Temple and Schur bounds for Mn₄ as a three-armed star

All 4 sites are Mn³⁺ (s = 2). H = Σ J Sᵢ·Sⱼ over 3 bonds (model values, cm⁻¹):
J = 24 on 1–4
J = 20 on 1–2
J = −4 on 1–3
Bound E(S), the lowest energy of total spin S, and find the ground state's spin.

Bounds are rounded outwards (lower ones down, upper ones up), and the squared elements w and the terms of Schur's sum are rounded up. Errors and differences come from the printed numbers.

With S(…) summing spins, H is H₀ = 20 S₁·S(2,4) plus V = −4 S₁·S₃ + 4 S₁·S₄. If S(2,4) and S(1,2,4) have spins a and b, H₀ has Kambe's levels ε = −10 a(a+1) + 10 b(b+1) − 60. Piece by piece,
  −4 S₁·S₃ ≥ −4×2×2 = −16
  4 S₁·S₄ ≥ −4×2×(2 + 1) = −24
So V ≥ −16 − 24 = −40.

By Weyl, a sector's nth level is at least its nth ε − 40; ρ is this bound for n = 2. Its first Kambe state has ⟨H⟩ = η ≥ E, where each bond of V adds J × projection factors × the dot product of the groups it joins. V's squared elements w to other states follow from 6j symbols, and only nonzero ones are listed. Temple gives E ≥ η − Σw/(ρ − η) if η < ρ. The Schur complement gives E ≥ L if L < ρ and Σ w/(ε − 40 − L) ≤ η − L.

S = 0, 5 multiplets: (a, b) = (4, 2) at ε = −200, (3, 2) at −120, (2, 2) at −60, (1, 2) at −20, …
  η = −200 − 4×(−2/3)×(−6) + 4×(1/2)×(−10) = −236, and ρ = −160.
  To (3, 2) at −120: w = 4²×9/7 < 20.58
  Temple: E ≥ −236 − 20.58/76 ≥ −236.271.
  Schur: L = −236.27 works, as 20.58/76.27 ≤ 0.2699 ≤ 0.27.

S = 1, 12 multiplets: (a, b) = (4, 2) at ε = −200, (3, 1) at −160, (4, 3) at −140, (3, 2) at −120, …
  η = −200 − 4×(−2/3)×(−5) + 4×(1/2)×(−10) = −700/3, between −233.3334 and −233.3333, and ρ = −200.
  To (4, 3) at −140: w = 4²×20/9 < 35.56
  To (3, 2) at −120: w = 4²×9/7 < 20.58
  Temple: E ≥ −233.3334 − 56.14/33.3333 ≥ −235.018.
  Schur: L = −234.266 works, as 35.56/54.266 + 20.58/74.266 ≤ 0.6553 + 0.2772 = 0.9325 ≤ 0.9326.

S = 2, 16 multiplets: (a, b) = (4, 2) at ε = −200, (3, 1) at −160, (4, 3) at −140, (2, 0) at −120, …
  η = −200 − 4×(−2/3)×(−3) + 4×(1/2)×(−10) = −228, and ρ = −200.
  To (4, 3) at −140: w = 4²×40/7 < 91.43
  To (3, 2) at −120: w = 4²×9/7 < 20.58
  Temple: E ≥ −228 − 112.01/28 ≥ −232.001.
  Schur: L = −230.118 works, as 91.43/50.118 + 20.58/70.118 ≤ 1.8243 + 0.2936 = 2.1179 ≤ 2.118.

S = 3, 17 multiplets: (a, b) = (4, 2) at ε = −200, (3, 1) at −160, (4, 3) at −140, (3, 2) at −120, …
  η = −200 + 0 + 4×(1/2)×(−10) = −220, and ρ = −200.
  To (4, 3) at −140: w = 4²×60/7 < 137.15
  To (3, 2) at −120: w = 4²×9/7 < 20.572
  Temple: E ≥ −220 − 157.722/20 ≥ −227.887.
  Schur: L = −223.479 works, as 137.15/43.479 + 20.572/63.479 ≤ 3.1544 + 0.32408 = 3.47848 ≤ 3.479.

Diagonalization certifies −236.198115 ≤ E(0) ≤ −236.198114. Errors from that upper end, relative to η − E ≈ −236 + 236.198114 = 0.198114, with Schur and Ritz keeping the lowest Kambe states exactly:
  Weyl: ≥ −240 (1919%)
  Temple: ≥ −236.271 (37%)
  1 state: ≥ −236.27 (36%), ≤ −236 (100%)
  2 states: ≥ −236.19835 (0.12%), ≤ −236.19742 (0.35%)
  3 states: ≥ −236.198116 (<0.01%), ≤ −236.198113 (<0.01%)
Second-order perturbation theory, −236 − 20.58/80 ≈ −236.257, is too low by 30% of η − E.

For other spins Weyl gives E(4) ≥ −240 from (4, 2), E(5) ≥ −180 from (4, 3), E(6) ≥ −100 from (4, 4), and no less for the rest. Schur improves that to E(4) ≥ −213.508. So S = 0 is lowest, by between −234.266 + 236.198114 = 1.932114 and −233.3333 + 236.198115 = 2.864815 cm⁻¹.